Single positivity conditions for spinless fermions on a graph of five sites and five bonds

The c are fermion operators, and n = c†c. There are N particles. Enclose the lowest eigenvalue E₀ of
  (a) H = 2n₁n₂ + 4n₂n₃ + 4n₂n₄ + 4n₃n₄ + 2n₄n₅ − (c†₁c₂ + c†₂c₃ + c†₂c₄ + c†₃c₄ + c†₄c₅ + h.c.); N = 2
  (b) H = 3n₁n₂ + 3n₂n₃ + 3n₂n₄ + 3n₃n₄ + 3n₄n₅ − (c†₁c₂ + c†₂c₃ + c†₂c₄ + c†₃c₄ + c†₄c₅ + h.c.); N = 3

Bounds are rounded outwards (lower ones down, upper ones up). Percentages come from the rounded numbers as printed.

(a) H is unchanged by complex conjugation and the site permutation (1 5)(2 4). Average the ground state over the group that these generate, and write ≃ between operators that then have equal means. Then H ≃ −4c†₁c₂ − 4c†₂c₃ − 2c†₂c₄ + 4n₁n₂ + 8n₂n₃ + 4n₂n₄. The aim is to write this as a constant plus positive multiples of operators P with ⟨P⟩ ≥ 0. Below, |A|² is A†A. The standard conditions D, Q and G are A†A for A made of cc, c†c† and c†c, while T1 and T2 are A†A + AA† for ccc and c†cc.

With inequalities on single sites and bonds, the operators are
  P₁ = 2 − Σn ≃ 2 − 2n₁ − 2n₂ − n₃ (mean 0)
  P₂ = n₁n₂ (D)
  P₃ = |n₁(1 − n₂) − c†₁c₂|² = n₁ + n₂ − 2n₁n₂ − (c†₁c₂ + h.c.) ≃ n₁ + n₂ − 2c†₁c₂ − 2n₁n₂
  P₄ = n₂n₃ (D)
  P₅ = (1 − n₂)(1 − n₃) = 1 − n₂ − n₃ + n₂n₃ (Q)
  P₆ = |n₂(1 − n₃) − c†₂c₃|² = n₂ + n₃ − 2n₂n₃ − (c†₂c₃ + h.c.) ≃ n₂ + n₃ − 2c†₂c₃ − 2n₂n₃
  P₇ = n₂n₄ (D)
  P₈ = (1 − n₂)(1 − n₄) = 1 − n₂ − n₄ + n₂n₄ ≃ 1 − 2n₂ + n₂n₄ (Q)
  P₉ = |n₂(1 − n₄) − c†₂c₄|² = n₂ + n₄ − 2n₂n₄ − (c†₂c₄ + h.c.) ≃ 2n₂ − 2c†₂c₄ − 2n₂n₄
Then 2H ≃ 2P₁ + 16P₂ + 4P₃ + 22P₄ + 2P₅ + 4P₆ + 9P₇ + 3P₈ + 2P₉ − 9, so E₀ ≥ −9/2 = −4.5.

Allowing triangles too, the new operators are
  P₁₀ = |n₂(1 − n₃) − 2c†₂c₃|² = n₂ + 4n₃ − 5n₂n₃ − (2c†₂c₃ + h.c.) ≃ n₂ + 4n₃ − 4c†₂c₃ − 5n₂n₃
  P₁₁ = |c†₂ + c†₃ + c†₄|² = 3 − n₂ − n₃ − n₄ − (c†₂c₃ + c†₂c₄ + c†₃c₄ + h.c.) ≃ 3 − 2n₂ − n₃ − 4c†₂c₃ − 2c†₂c₄
Then 5H ≃ 5P₁ + 40P₂ + 10P₃ + 50P₄ + 24P₇ + 2P₉ + 2P₁₀ + 3P₁₁ − 19, so E₀ ≥ −19/5 = −3.8.

For an upper bound, take the state (unnormalized; a ket lists its sites' occupations, and its own creation operators stand in the order of those sites):
  2|11000⟩ + 4|10100⟩ + 6|10010⟩ + 5|10001⟩ + |01100⟩ + 2|01010⟩ + 6|01001⟩ + |00110⟩ + 4|00101⟩ + 2|00011⟩ on sites 1, 2, 3, 4 and 5, with ⟨c†₁c₂⟩ = ⟨c†₄c₅⟩ = 46/143, ⟨c†₂c₃⟩ = ⟨c†₃c₄⟩ = 34/143, ⟨c†₂c₄⟩ = 23/143, ⟨n₁n₂⟩ = ⟨n₂n₄⟩ = ⟨n₄n₅⟩ = 4/143, ⟨n₂n₃⟩ = ⟨n₃n₄⟩ = 1/143
This gives −4·(46/143) − 4·(34/143) − 2·(23/143) = −366/143 from the hopping and 8·(4/143) + 8·(1/143) = 40/143 from the interaction. So ⟨H⟩ = −326/143 ≤ −2.2797.

Hence −3.8 ≤ E₀ ≤ −2.2797, a gap of 59% of the energy that the trial state gains by hopping (2.559). Numerically (uncertified) E₀ ≈ −2.2917, so the lower bound has over 99% of the slack.

(b) Average as before. Then H ≃ −4c†₁c₂ − 4c†₂c₃ − 2c†₂c₄ + 6n₁n₂ + 6n₂n₃ + 3n₂n₄.

With inequalities on single sites and bonds, the operators are
  P₁ = Σn − 3 ≃ −3 + 2n₁ + 2n₂ + n₃ (mean 0)
  P₂ = (1 − n₁)(1 − n₂) = 1 − n₁ − n₂ + n₁n₂ (Q)
  P₃ = |n₁(1 − n₂) − 2c†₁c₂|² = n₁ + 4n₂ − 5n₁n₂ − (2c†₁c₂ + h.c.) ≃ n₁ + 4n₂ − 4c†₁c₂ − 5n₁n₂
  P₄ = n₂n₃ (D)
  P₅ = (1 − n₂)(1 − n₃) = 1 − n₂ − n₃ + n₂n₃ (Q)
  P₆ = |n₂(1 − n₃) − c†₂c₃|² = n₂ + n₃ − 2n₂n₃ − (c†₂c₃ + h.c.) ≃ n₂ + n₃ − 2c†₂c₃ − 2n₂n₃
  P₇ = n₂n₄ (D)
  P₈ = |n₂(1 − n₄) − c†₂c₄|² = n₂ + n₄ − 2n₂n₄ − (c†₂c₄ + h.c.) ≃ 2n₂ − 2c†₂c₄ − 2n₂n₄
Then H ≃ 5P₁ + 11P₂ + P₃ + 3P₄ + 7P₅ + 2P₆ + 5P₇ + P₈ − 3, so E₀ ≥ −3.

Allowing triangles too, the new operators are
  P₉ = |n₁(1 − n₂) − 3c†₁c₂|² = n₁ + 9n₂ − 10n₁n₂ − (3c†₁c₂ + h.c.) ≃ n₁ + 9n₂ − 6c†₁c₂ − 10n₁n₂
  P₁₀ = |3n₂(1 − n₃) − c†₂c₃|² = 9n₂ + n₃ − 10n₂n₃ − (3c†₂c₃ + h.c.) ≃ 9n₂ + n₃ − 6c†₂c₃ − 10n₂n₃
  P₁₁ = |5n₂(1 − n₃) − c†₂c₃|² = 25n₂ + n₃ − 26n₂n₃ − (5c†₂c₃ + h.c.) ≃ 25n₂ + n₃ − 10c†₂c₃ − 26n₂n₃
  P₁₂ = |c†₂ + 2c†₃ + c†₄|² = 6 − n₂ − 4n₃ − n₄ − (2c†₂c₃ + c†₂c₄ + 2c†₃c₄ + h.c.) ≃ 6 − 2n₂ − 4n₃ − 8c†₂c₃ − 2c†₂c₄
  P₁₃ = n₂n₃n₄ + (1 − n₂)(1 − n₃)(1 − n₄) = 1 − n₂ − n₃ − n₄ + n₂n₃ + n₂n₄ + n₃n₄ ≃ 1 − 2n₂ − n₃ + 2n₂n₃ + n₂n₄ (T1)
Then 102H ≃ 612P₁ + 1292P₂ + 76P₅ + 75P₈ + 68P₉ + 22P₁₀ + 6P₁₁ + 27P₁₂ + 456P₁₃ − 150, so E₀ ≥ −25/17 ≥ −1.4706.

For an upper bound, take the state:
  |11010⟩ + 2|11001⟩ + 2|10110⟩ + 7|10101⟩ + 2|10011⟩ + 2|01101⟩ + |01011⟩ on sites 1, 2, 3, 4 and 5, with ⟨c†₁c₂⟩ = ⟨c†₂c₃⟩ = ⟨c†₃c₄⟩ = ⟨c†₄c₅⟩ = 16/67, ⟨c†₂c₄⟩ = ⟨n₂n₃⟩ = ⟨n₃n₄⟩ = 4/67, ⟨n₁n₂⟩ = ⟨n₄n₅⟩ = 5/67, ⟨n₂n₄⟩ = 2/67
This gives −8·(16/67) − 2·(4/67) = −136/67 from the hopping and 6·(5/67) + 6·(4/67) + 3·(2/67) = 60/67 from the interaction. So ⟨H⟩ = −76/67 ≤ −1.1343.

Hence −1.4706 ≤ E₀ ≤ −1.1343, a gap of 17% of the energy that the trial state gains by hopping (2.030). Numerically E₀ ≈ −1.2214, so the lower bound has 74% of the slack.